Density-matrix bounds for H₂BSeH as it twists about B–Se, (8e, 7o)

The model geometry is planar Cs, with these bond lengths in Å: B–Se 1.90; B–H1 1.20; B–H2 1.20; Se–H3 1.47. Angles: H1–B–Se 116°, H2–B–Se 121°, H3–Se–B 98°. Dihedral: H1–B–Se–H3 180°. From there the two halves turn rigidly about B–Se, until the dihedral H1–B–Se–H3 is θ = 180°, 160°, 140°, 125°, 110°, 100° and 90°. At each point H is the Coulomb Hamiltonian of 8 electrons in the 7 natural orbitals of a singlet CASSCF/def2-SVP solution, with 17 inner orbitals kept full. This finite model is defined by its integrals in double precision, and its lower bounds say nothing about the continuum.

Orbitals at 180° (main atomic weights):
1: σ(B–Se); Se 4s 69%, Se 4p 15%
2: σ(B–H2); H2 1s 48%, B 2p 33%
3: π(B–Se); Se 4p 86%, B 2p 14%
4: σ(B–Se); Se 4p 67%, B 2p 20%
5: σ*(B–Se); Se 4p 29%, B 2s 23%, B 2p 19%, non-valence 18%
6: π*(B–Se); B 2p 56%, Se 4p 11%, non-valence 33%
7: σ*(B–H2); H2 1s 44%, B 2p 33%, non-valence 10%

E(θ) is H's lowest singlet eigenvalue, in millihartree (mEh) from −2425.963 hartree. The correlation energy will mean its depth below the restricted Hartree–Fock solution of H that is reached from Φ, the closed-shell determinant of these orbitals with most weight in that state. How do the lower bounds hold up along this path, and do MP2 or coupled cluster fall below them?

Energy bounds are rounded outwards (lower ones down, upper ones up), and MP2, CCSD and CCSD(T) energies towards E. The bounds' gaps, and the percentages that follow, come from the printed numbers.

⟨H⟩ is linear in the one- and two-electron density matrices (the moments), so its minimum under conditions that every state obeys is a lower bound, here certified in interval arithmetic. The minimizing moments are called the optimum. With annihilators a, occupations n = a†a and their total N, ⟨B†B⟩ ≥ 0 for any linear combination B of monomials aa (D), a†a† (Q) or a†a (G). For aaa (T1) or a†aa (T2), the three-electron terms cancel in ⟨B†B + BB†⟩ ≥ 0. The moments are spin-invariant, and obey the sum rules ⟨X(N − 8)⟩ = ⟨XS_z⟩ = 0 for X = 1 or a†a.

Full CI gives the trial state Ψ, which is numerically exact, so the gaps below are the lower bounds' own slack.
θ | natural occupations | weight of Φ | correlation energy | E ≤
180° | 2.00 1.98 1.98 1.97 0.03 0.03 0.02 | 0.97 | 47.5 | −47.524
160° | 2.00 1.98 1.98 1.97 0.03 0.03 0.02 | 0.97 | 47.3 | −44.056
140° | 2.00 1.98 1.98 1.97 0.03 0.02 0.02 | 0.97 | 46.4 | −34.417
125° | 2.00 1.98 1.98 1.97 0.03 0.02 0.02 | 0.97 | 45.2 | −24.662
110° | 2.00 1.99 1.98 1.97 0.03 0.02 0.02 | 0.97 | 43.5 | −15.116
100° | 2.00 1.99 1.98 1.98 0.03 0.02 0.01 | 0.97 | 42.4 | −10.545
90° | 2.00 1.99 1.98 1.98 0.02 0.02 0.01 | 0.97 | 41.9 | −8.759

Lower bounds, with each gap as a share of the correlation energy:
θ | DQ | DQG | DQG+T1 | DQG+T1+T2
180° | −169.8 (257%) | −51.03 (7.4%) | −48.648 (2.4%) | −47.606 (0.17%)
160° | −165.2 (256%) | −47.52 (7.3%) | −45.170 (2.4%) | −44.135 (0.17%)
140° | −151.5 (252%) | −37.74 (7.2%) | −35.484 (2.3%) | −34.482 (0.14%)
125° | −136.0 (246%) | −27.78 (6.9%) | −25.663 (2.2%) | −24.715 (0.12%)
110° | −117.7 (236%) | −17.98 (6.6%) | −16.058 (2.2%) | −15.159 (0.099%)
100° | −106.1 (225%) | −13.47 (6.9%) | −11.493 (2.2%) | −10.586 (0.097%)
90° | −100.4 (219%) | −11.85 (7.4%) | −9.737 (2.3%) | −8.802 (0.10%)
mean seconds | 0.3 | 0.5 | 0.9 | 7.7

Next is the DQG optimum, uncertified. An eigenvalue is the least value of a condition's mean square over B with coefficients of norm 1 (– if above −10⁻⁵).
θ | DQG gap | largest difference from Ψ's occupations | T1 eigenvalue | T2 eigenvalue | gap closed by T1
180° | 3.506 | 0.0033 | −0.0039 | −0.0059 | 68%
160° | 3.464 | 0.0030 | −0.0039 | −0.0059 | 68%
140° | 3.323 | 0.0032 | −0.0038 | −0.0059 | 68%
125° | 3.118 | 0.0030 | −0.0035 | −0.0057 | 68%
110° | 2.864 | 0.0026 | −0.0028 | −0.0045 | 67%
100° | 2.925 | 0.0022 | −0.0026 | −0.0040 | 68%
90° | 3.091 | 0.0022 | −0.0025 | −0.0041 | 68%

At 180°, where the DQG gap is largest in mEh, Ψ has the leading weights |2222000⟩ 0.966, |2211110⟩ 0.0096, |2022002⟩ 0.0056 (digits are occupations of that point's natural orbitals, in order). The DQG optimum violates T2, for example on orbitals 3 [π(B–Se)], 4 [σ(B–Se)], 5 [σ*(B–Se)] and 6 [π*(B–Se)]. Take B₁ = a†₆↓a₆↑a₄↑ and B₂ = a†₅↓a₆↑a₃↑ (braces are anticommutators).
rounded mean of | Ψ | DQG
{B₁†, B₁} = n₄↑n₆↑(1−n₆↓) + (1−n₄↑)(1−n₆↑)n₆↓ = n₆↓ + n₄↑n₆↑ − n₄↑n₆↓ − n₆↑n₆↓ | 0.0052 | 0.0034
{B₂†, B₂} = n₃↑(1−n₅↓)n₆↑ + (1−n₃↑)n₅↓(1−n₆↑) | 0.0033 | 0.0013
{B₁†, B₂} = −[n₆↑ + (1−n₆↑)]a†₄↑a†₅↓a₆↓a₃↑ = −a†₄↑a†₅↓a₆↓a₃↑ | 0.0034 | 0.0043
In the last column the cross term's size exceeds the Cauchy–Schwarz limit √(0.0034×0.0013) = 0.0021. For B = B₁ − B₂, ⟨B†B + BB†⟩ = 0.0034 + 0.0013 − 2×0.0043 = −0.0039, against 0.0017 in Ψ. Alone, this 2×2 block gives E ≥ −50.81, closing 6.3% of the gap.

That optimum also violates T1, for example on orbitals 2 [σ(B–H2)], 4 [σ(B–Se)], 5 [σ*(B–Se)] and 7 [σ*(B–H2)]. Take B₁ = a₇↑a₅↑a₄↑ and B₂ = a₇↑a₅↑a₂↑.
rounded mean of | Ψ | DQG
{B₁†, B₁} = n₄↑n₅↑n₇↑ + (1−n₄↑)(1−n₅↑)(1−n₇↑) = 1 − n₄↑ − n₅↑ − n₇↑ + n₄↑n₅↑ + n₄↑n₇↑ + n₅↑n₇↑ | 0.0024 | 0.0001
{B₂†, B₂} = n₂↑n₅↑n₇↑ + (1−n₂↑)(1−n₅↑)(1−n₇↑) | 0.0002 | −0.0003
{B₁†, B₂} = [n₅↑n₇↑ − (1−n₅↑)(1−n₇↑)]a†₄↑a₂↑ = −(1 − n₅↑ − n₇↑)a†₄↑a₂↑ | −0.0005 | −0.0011
The last column's −0.0003 for B₂ is already impossible, and the cross term makes it worse. For B = B₁ + B₂, ⟨B†B + BB†⟩ = 0.0001 − 0.0003 − 2×0.0011 = −0.0024, against 0.0016 in Ψ. Alone, this 2×2 block gives E ≥ −50.95, closing 2.3% of the gap.

At 90°, Ψ has the leading weights |2222000⟩ 0.972, |2220200⟩ 0.0057, |2202020⟩ 0.0034. The DQG optimum violates T2, for example on orbitals 2 [Se 4p], 6 [σ*(B–H2)] and 7 [outer Se d]. Take B₁ = a†₆↓a₆↑a₂↑ and B₂ = a†₆↓a₇↑a₂↑.
rounded mean of | Ψ | DQG
{B₁†, B₁} = n₂↑n₆↑(1−n₆↓) + (1−n₂↑)(1−n₆↑)n₆↓ = n₆↓ + n₂↑n₆↑ − n₂↑n₆↓ − n₆↑n₆↓ | 0.0028 | 0.0012
{B₂†, B₂} = n₂↑(1−n₆↓)n₇↑ + (1−n₂↑)n₆↓(1−n₇↑) | 0.0024 | 0.0006
{B₁†, B₂} = [n₂↑(1−n₆↓) − (1−n₂↑)n₆↓]a†₆↑a₇↑ = (n₂↑ − n₆↓)a†₆↑a₇↑ | −0.0008 | −0.0014
In the last column the cross term's size exceeds the Cauchy–Schwarz limit √(0.0012×0.0006) = 0.0008. For B = B₁ + B₂, ⟨B†B + BB†⟩ = 0.0012 + 0.0006 − 2×0.0014 = −0.0010, against 0.0036 in Ψ. Alone, this 2×2 block gains next to nothing.

MP2, CCSD (iterated from the CISD amplitudes) and CCSD(T) are floating-point values for the same H, on the restricted Hartree–Fock solution that Φ relaxes to.
θ | HOMO–LUMO gap (hartree) | MP2 | CCSD | CCSD(T)
180° | 0.65 | −36.8 | −47.13 | −47.416
160° | 0.66 | −33.3 | −43.67 | −43.951
140° | 0.67 | −23.7 | −34.06 | −34.318
125° | 0.70 | −14.1 | −24.35 | −24.572
110° | 0.72 | −4.7 | −14.86 | −15.039
100° | 0.72 | −0.3 | −10.32 | −10.477
90° | 0.72 | 1.5 | −8.54 | −8.694
All the values shown lie above the upper bounds, and so above E.

One point's lower bound and another's upper bound enclose E(90°) − E(180°), which the trial energies put at 38.765.
conditions | at least | at most | width over that
DQG | −11.85 − (−47.524) = 35.674 | −8.759 − (−51.03) = 42.271 | 17%
DQG+T1 | −9.737 − (−47.524) = 37.787 | −8.759 − (−48.648) = 39.889 | 5.4%
DQG+T1+T2 | −8.802 − (−47.524) = 38.722 | −8.759 − (−47.606) = 38.847 | 0.32%
DQG proves that 180° is the lowest of these points in this orbital space, whereas DQ cannot rule out 160°, 140°, 125°, 110°, 100° or 90°.